Ising model on the Cairo pentagonal lattice, with J₁, J₂, J₅ and J₆

The infinite Cairo pentagonal lattice has sites (0,0), (4,4) of type A and (1,−3), (−3,−1), (3,1), (−1,3) of type B, repeated with periods (8,0) and (0,8), with metric R² = x² + y². Each site has a spin σ = ±1, and H = Σ J σᵢσⱼ, counting each pair once, with couplings labelled by symmetry class.

class | R² | example | pairs per site
1 | 8 | (5,−1) to (3,1), B–B | 1/3
2 | 10 | (0,0) to (3,1), A–B | 4/3
5 | 32 | (0,0) to (4,4), A–A | 2/3
6 | 40 | (−3,−1) to (3,1), B–B | 2/3

Bound the ground-state energy per site, E₀, for (J₁, J₂, J₅, J₆) = (5, −4, 1, 1), (4, 4, 1, 2), (3, −2, 1, −1), (4, 4, 3, −1) and (4, 2, −2, 1).

With spatial averages C = ⟨σᵢσⱼ⟩, the energy per site is E = (1/3)J₁C₁ + (4/3)J₂C₂ + (2/3)J₅C₅ + (2/3)J₆C₆. An inequality that holds in every state of a small cluster can be averaged over all the cluster's symmetry images. That makes it a linear constraint on these moments in any configuration, periodic or not. Below, a, b, c, … are the values on a cluster's sites, in order, and brackets give the classes of their pairs. Each step adds a constraint that the last optimum violates, and minimizes E again. The steps were picked from a wider search, with the final certificate known.

For (5, −4, 1, 1), E = (5/3)C₁ − (16/3)C₂ + (2/3)C₅ + (2/3)C₆. Term by term, E ≥ −25/3 at the moments (C₁, C₂, C₅, C₆) = (−1, 1, −1, −1).
On the straight row a (−3,−1), b (0,0), c (3,1) [ab, bc in class 2; ac in 6], ⟨(a−b+c)²⟩ = 3 − 4C₂ + 2C₆ ≥ 1, as the sum is odd, so L₁ = 1 − 2C₂ + C₆ ≥ 0. It was −2 at the last optimum; now linear programming gives E ≥ −7 at (−1, 1, −1, 1).
On the triangle a (0,0), b (3,1), c (4,4) [ab, bc in 2; ac in 5], (a−b+c)² ≥ 1 gives L₂ = 1 − 2C₂ + C₅ ≥ 0. It was −2; now E ≥ −17/3 at (−1, 1, 1, 1).
On a (0,0), b (−1,3), c (1,5), d (4,4) [bc in 1; ab, cd in 2; da in 5], one of a = b, b ≠ c, c = d, d = a must fail. Their failure rates obey 2(1 − C₂)/2 + (1 + C₁)/2 + (1 − C₅)/2 ≥ 1, or L₃ = 2 + C₁ − 2C₂ − C₅ ≥ 0. It was −2; now E ≥ −13/3 at (−1, 1/2, 0, 0).
The certificate is E + 13/3 = (2/3)L₁ + (4/3)L₂ + (2/3)L₃ + (1 + C₁), in which no term is negative. From above, a search of periodic cells suggests σ = −1 only at (1,−3), (−3,−1), (5,−1), (0,0), (−1,3), (−4,4), with periods (8,8), (8,−8) (12-site cell). Per cell 4 of 4, 4 of 16, 4 of 8 and 4 of 8 pairs are antiparallel, which matches the optimum, so E₀ = −13/3.
Relative to the ordering energy (a uniformly random configuration’s energy minus this one’s), 13/3, the gap went 92%, 62%, 31%, 0, and dropping one constraint reopens it to 15% (L₁), 62% (L₂) or 31% (L₃). For general couplings the multipliers are 2J₆/3 on L₁, (J₅ − J₂ − J₆)/3 on L₂, (−J₂ − J₅ − J₆)/3 on L₃ and (J₁ + J₂ + J₅ + J₆)/3 on (1 + C₁). Varying J₅ alone, the proof holds for −2 ≤ J₅ ≤ 3. Below −2 the structure is beaten by σ = +1 everywhere, with moments (1, 1, 1, 1). Above 3 it is beaten by σ = −1 only where x ≡ 3, 4, 7 mod 8 (6-site cell), with moments (−1, 0, −1, −1).

For (4, 4, 1, 2), E = (4/3)C₁ + (16/3)C₂ + (2/3)C₅ + (4/3)C₆. With L₁ to L₃, E ≥ −26/3 at (−1, −1, −1, −1).
On the sites of L₁, (a+b+c)² ≥ 1 gives L₄ = 1 + 2C₂ + C₆ ≥ 0. It was −2; now E ≥ −6 at (−1, −1, −1, 1).
On the sites of L₂, (a+b+c)² ≥ 1 gives L₅ = 1 + 2C₂ + C₅ ≥ 0. It was −2; now E ≥ −14/3 at (−1, −1, 1, 1).
On a (4,4), b (0,0), c (−1,3), d (1,5) [cd in 1; bc, da in 2; ab in 5], one of a = b, b ≠ c, c ≠ d, d ≠ a must fail. Their failure rates obey (1 − C₅)/2 + 2(1 + C₂)/2 + (1 + C₁)/2 ≥ 1, or L₆ = 2 + C₁ + 2C₂ − C₅ ≥ 0. It was −2; now E ≥ −4 at (−1, −1/2, 0, 0).
The certificate is E + 4 = (4/3)L₄ + L₅ + (1/3)L₆ + (1 + C₁). Take σ = −1 only at (0,0), (−5,1), (3,1), (7,3), (−4,4), (1,5), with periods (8,8), (8,−8) (12-site cell). Per cell 4 of 4, 12 of 16, 4 of 8 and 4 of 8 pairs are antiparallel, which matches the optimum, so E₀ = −4.
Relative to the ordering energy, 4, the gap went 117%, 50%, 17%, 0, and dropping one constraint reopens it to 33% (L₄), 50% (L₅) or 17% (L₆). The simpler choice of σ = −1 only where x ≡ 3, 4, 7 mod 8 (6-site cell) has moments (−1, 0, −1, −1), so the certificate's nonzero term is L₆ = 2, and it lies (1/3)·2 = 2/3 above the lower bound.

For (3, −2, 1, −1), E = C₁ − (8/3)C₂ + (2/3)C₅ − (2/3)C₆. With L₁ to L₆, E ≥ −3 at (−1, 1/2, 0, 1).
The certificate is E + 3 = L₂ + (1/3)L₃ + (2/3)(1 + C₁) + (2/3)(1 − C₆). Take σ = +1 only at (1,−3), (−3,−1), (0,0), (3,1), (−1,3), with periods (8,8), (8,−8) (12-site cell). Per cell 4 of 4, 4 of 16, 4 of 8 and 0 of 8 pairs are antiparallel, which matches the optimum, so E₀ = −3.
Relative to the ordering energy, 3, dropping one constraint reopens the gap to 67% (L₂) or 22% (L₃). In this structure (4,12) and (4,4) and their periodic copies can each change at no cost, and no two share a term, so the residual entropy is at least (1/6) ln 2 per site.

For (4, 4, 3, −1), E = (4/3)C₁ + (16/3)C₂ + 2C₅ − (2/3)C₆. With L₁ to L₆, E ≥ −14/3 at (−1, −1/2, 0, 1).
The certificate is E + 14/3 = (7/3)L₅ + (1/3)L₆ + (1 + C₁) + (2/3)(1 − C₆). Take σ = −1 only at (5,−1), (0,0), (−5,1), (7,3), (1,5), with periods (8,8), (8,−8) (12-site cell). Per cell 4 of 4, 12 of 16, 4 of 8 and 0 of 8 pairs are antiparallel, which matches the optimum, so E₀ = −14/3.
Relative to the ordering energy, 14/3, dropping one constraint reopens the gap to 100% (L₅) or 14% (L₆). As C₅ = (1/2)L₅ − (1/2)L₆ + (1/2)(1 + C₁), any configuration within ε of E₀ has −(3/2)ε ≤ C₅ ≤ (1/2)ε.

For (4, 2, −2, 1), E = (4/3)C₁ + (8/3)C₂ − (4/3)C₅ + (2/3)C₆. With L₁ to L₆, E ≥ −10/3 at (−1, 0, 1, −1).
The certificate is E + 10/3 = (2/3)L₄ + (2/3)L₆ + (2/3)(1 + C₁) + (2/3)(1 − C₅). Take σ = +1 only where y ≡ 3 mod 4 (6-site cell). Per cell 2 of 2, 4 of 8, 0 of 4 and 4 of 4 pairs are antiparallel, which matches the optimum, so E₀ = −10/3.
Relative to the ordering energy, 10/3, dropping one constraint reopens the gap to 40% (L₆). Dropping just L₄ costs nothing. For general couplings the multipliers are 2J₆/3 on L₄, (2J₂ − 2J₆)/3 on L₆, (J₁ − 2J₂ + 2J₆)/3 on (1 + C₁) and (2J₆ − 2J₂ − 2J₅)/3 on (1 − C₅). Varying J₅ alone, the proof holds for J₅ ≤ −1. Above −1 the structure is beaten by σ = −1 only at (0,0), (−5,1), (3,1), (7,3), (−4,4), (1,5), with periods (8,8), (8,−8) (12-site cell), with moments (−1, −1/2, 0, 0).

The searches whose results were kept took 0.2 s.